Lower bounds from smaller clusters, for a biexciton with hole masses 12 and 1 and electron mass 1

Four point charges move in continuous three-dimensional space, with H = Σ pᵢ²/2mᵢ + Σᵢ<ⱼ qᵢqⱼ/rᵢⱼ and ħ = 1. Particles 1 to 4 have charges +1, +1, −1, −1 and masses 12, 1, 1, 1. E is the bottom of the spectrum, at zero total momentum, with identical particles symmetric in space. Labels such as 13 name groups of particles. Bound E by splitting H.

Bounds are rounded outwards (lower ones down, upper ones up), with each ν in the sums over pairs rounded down. Gaps, and percentages of them, come from the printed numbers.

If H is split into pieces, E is at least the sum of their ground energies. An attraction −g/r with kinetic energy νk²/2, where the momentum k is conjugate to the separation, has the ground energy −g²/(2ν). An isolated pair has ν = 1/mᵢ + 1/mⱼ:
attracting pairs | g | ν | energy alone
13, 14 | 1 | 13/12 | −6/13
23, 24 | 1 | 2 | −0.25

Drop the repulsions (12, 34) and divide each particle's kinetic energy equally among its attractions. Rounded down, the pairs get ν₁₃ = ν₁₄ = 13/24; ν₂₃ = ν₂₄ = 1, so E ≥ −½[2 × 1/(13/24) + 2 × 1/1] ≥ −2.8462. Better, particle 1 gives 0.5 to 13 and 0.5 to 14; 2 gives 0.5 to 23 and 0.5 to 24; 3 gives 0.73 to 13 and 0.27 to 23; 4 gives 0.73 to 14 and 0.27 to 24. Then ν₁₃ = ν₁₄ = 0.7716; ν₂₃ = ν₂₄ = 0.77, and E ≥ −½[2 × 1/0.7716 + 2 × 1/0.77] ≥ −2.5948.

At zero total momentum p₁ can be eliminated, and any combination Σcₙpₙ with cⱼ − cᵢ = 1 (and c₁ = 0) is conjugate to the separation of i and j. A semidefinite program picks
k₁₃ = 0.296p₂ + p₃ + 0.101p₄, ν₁₃ = 0.886
k₁₄ = 0.296p₂ + 0.101p₃ + p₄, ν₁₄ = 0.886
k₂₃ = −0.62p₂ + 0.38p₃ − 0.105p₄, ν₂₃ = 1.206
k₂₄ = −0.62p₂ − 0.105p₃ + 0.38p₄, ν₂₄ = 1.206
To three decimals, Σνk² is 1.082p₂² + 1.082p₃² + 1.082p₄² + 0.166p₂·p₃ + 0.166p₂·p₄ + 0.165p₃·p₄, and twice the kinetic energy is 1.083p₂² + 1.083p₃² + 1.083p₄² + 0.167p₂·p₃ + 0.167p₂·p₄ + 0.167p₃·p₄. Unrounded, the latter minus the former is positive semidefinite. So E ≥ −½[2 × 1/0.886 + 2 × 1/1.206] ≥ −1.9579.

A triple can also keep part of a repulsion. Each takes a positive part of the kinetic form, which fixes its three ν (rounded here, with their shares of the isolated values; the rest of each is spent in triples that lack that pair). Its energy is at least inf (hφ)/φ for its Hamiltonian h and any φ > 0 (Barta). Here log φ is a polynomial of 255 terms in compactified distances, and Bernstein expansions verify the infimum. With optimized shares:
134: potential −0.62/r₁₃ − 0.62/r₁₄ + 0.66/r₃₄, with ν₁₃ = 0.5802 (54%), ν₁₄ = 0.5802 (54%), ν₃₄ = 0.7092 (35%). Its pair 13 alone would have −0.3313, and the triple is above −0.33738.
234: potential −0.36/r₂₃ − 0.36/r₂₄ + 0.34/r₃₄, with ν₂₃ = 0.6740 (34%), ν₂₄ = 0.6740 (34%), ν₃₄ = 0.0217 (1.1%). Its pair 23 alone would have −0.09614, and the triple is above −0.11626.
123 (and likewise 124): potential −0.38/r₁₃ − 0.64/r₂₃ + 0.5/r₁₂, with ν₁₃ = 0.4802 (44%), ν₂₃ = 1.0381 (52%), ν₁₂ = 0.1539 (14%). Its pair 23 alone would have −0.1973, and the triple is above −0.19907.
So E ≥ −0.33738 − 0.11626 − 2 × 0.19907 ≥ −0.8518.

Alternatively, keep all six forces. At each distance R of its nuclei, a hydrogen molecule's electrons lie above the clamped curve W(R), which includes 1/R and is bounded below separately. Let −ε(s) be the resulting lower bound on the nuclear motion sk²/2 + W, so that ε(0) = 1.1746. Let 3 and 4 play the molecule's electrons, with an inverse mass of at least a = 1, and keep only the relative motion of 1 and 2, whose inverse masses, rounded down, add up to ν = 1.08333. Scaling gives s = ν/a ≥ 1, and E ≥ −ε/a = −1.0118/1 ≥ −1.0118. Better, give a share θ of the whole potential to this molecule, with a = 0.9983, and the rest to a second, of opposite charges, in which 1 and 2 play the electrons, with inverse mass b = 0.08333. What is left lets the nuclei vibrate with s = (1.08333 − 2b)/a ≥ 0.91 and (2 − 2a)/b ≥ 0.04. So E ≥ −1.0118θ²/a − 1.1181(1 − θ)²/b, whose maximum, near θ = 0.930, is at least −0.9424. The value ε = 1.0118 isn't set by the well, but is all that is proved about W beyond R = 170.

From above, 200 correlated Gaussians give E ≤ −0.7440, in ball arithmetic. Relative to that energy:
pieces | E ≥ | gap | seconds
pairs, equal shares | −2.8462 | 283% | –
pairs, tuned shares | −2.5948 | 249% | –
pairs, mixed momenta | −1.9579 | 163% | 0.03
triples | −0.8518 | 14% | 62
one hydrogen molecule | −1.0118 | 36% | –
two hydrogen molecules | −0.9424 | 27% | –
Thus −0.8518 ≤ E ≤ −0.7440, from the row for triples. Triples close 91% of the gap that pairs leave.

The rest is uncertified. The triples' own trial energies add up to −0.8445, so up to about 6.8% of their gap comes from bounding them, and the rest from the splitting. With the repulsions dropped, the best triples would give about −1.89. In the Gaussian state the repulsion is 0.325 (12) and 0.340 (34), or 55% of the pairs' gap of 1.2139. Each triple's mean in that state exceeds its bound. The last column is the loss, relative to |E|, of the best splitting without that triple and its copies.
triple | mean | excess, over all copies | loss without it
134 | −0.30912 | 0.02826 | 27%
234 | −0.08524 | 0.03102 | 14%
123 (×2) | −0.17485 | 0.04844 | 63%

The relaxations' optimal ⟨1/r⟩, beside the Gaussian state's:
pairs | coupling | pairs' optimum | triples' optimum | Gaussians
12 | +1 | dropped | 0.30 | 0.325
13, 14 | −1 | 1.13 | 0.68 | 0.668
23, 24 | −1 | 0.829 | 0.44 | 0.409
34 | +1 | dropped | 0.26 | 0.340